Temple and Schur bounds for Fe₃ as a sulfide-bridged linear trimer

Sites 1, 3 are Fe²⁺ (s = 2); site 2 is Fe³⁺ (s = 5/2). H = Σ J Sᵢ·Sⱼ over 3 bonds (model values, cm⁻¹):
J = 170 on 1–3
J = 100 on 1–2
J = 80 on 2–3
Bound E(S), the lowest energy of total spin S, and find the ground state's spin.

Bounds are rounded outwards (lower ones down, upper ones up), and the terms of Schur's sum are rounded up. Errors and differences come from the printed numbers.

With S(…) summing spins, H is H₀ = 170 S₁·S₃ + 80 S(1,3)·S₂ plus V = 20 S₁·S₂. If S(1,3) has spin a, H₀ has Kambe's levels ε = 45 a(a+1) + 40 S(S+1) − 1370. Also 20 S₁·S₂ ≥ −20×2×(5/2 + 1) = −140.

By Weyl, a sector's nth level is at least its nth ε − 140; ρ is this bound for n = 2. Its first Kambe state has ⟨H⟩ = η ≥ E, where each bond of V adds J × projection factors × the dot product of the groups it joins. V's squared elements w to other states follow from 6j symbols, and only nonzero ones are listed. Temple gives E ≥ η − Σw/(ρ − η) if η < ρ. The Schur complement gives E ≥ L if L < ρ and Σ w/(ε − 140 − L) ≤ η − L.

S = 3/2, 4 multiplets: a = 1 at ε = −1130, 2 at −950, 3 at −680, 4 at −320.
  η = −1130 + 20×(1/2)×(−7/2) = −1165, and ρ = −1090.
  To a = 2 at −950: w = 20²×441/80 = 2205
  Temple: E ≥ −1165 − 2205/75 ≥ −1194.4.
  Schur: L = −1187.6 works, as 2205/97.6 ≤ 22.593 ≤ 22.6.

S = 1/2, 2 multiplets: a = 2 at ε = −1070, 3 at −800.
  η = −1070 + 20×(1/2)×(−7) = −1140, and ρ = −940.
  To a = 3 at −800: w = 20²×1 = 400
  Temple: E ≥ −1140 − 400/200 ≥ −1142.0.
  Schur: L = −1142 works, as 400/202 ≤ 1.99 ≤ 2.

S = 5/2, 5 multiplets: a = 0 at ε = −1020, 1 at −930, 2 at −750, 3 at −480, …
  η = −1020 + 0 = −1020, and ρ = −1070.
  To a = 1 at −930: w = 20²×35/2 = 7000
  Temple fails, as η ≥ ρ.
  Schur: L = −1132.4 works, as 7000/62.4 ≤ 112.18 ≤ 112.4.

Diagonalization certifies −1178.0117 ≤ E(3/2) ≤ −1178.0116. Errors from that upper end, relative to η − E ≈ −1165 + 1178.0116 = 13.0116, with Schur and Ritz keeping the lowest Kambe states exactly:
  Weyl: ≥ −1270 (707%)
  Temple: ≥ −1194.4 (126%)
  1 state: ≥ −1187.6 (74%), ≤ −1165 (100%)
  2 states: ≥ −1178.051 (0.30%), ≤ −1177.76 (1.9%)
  3 states: ≥ −1178.0117 (<0.01%), ≤ −1178.0112 (<0.01%)
Second-order perturbation theory, −1165 − 2205/180 ≈ −1177.25, is too high by 5.9% of η − E.

For other spins Weyl gives E(7/2) ≥ −790 from a = 1, E(9/2) ≥ −250 from a = 2, E(11/2) ≥ 460 from a = 3, and no less for the rest. So S = 3/2 is lowest, by between −1142 + 1178.0116 = 36.0116 and −1140 + 1178.0117 = 38.0117 cm⁻¹.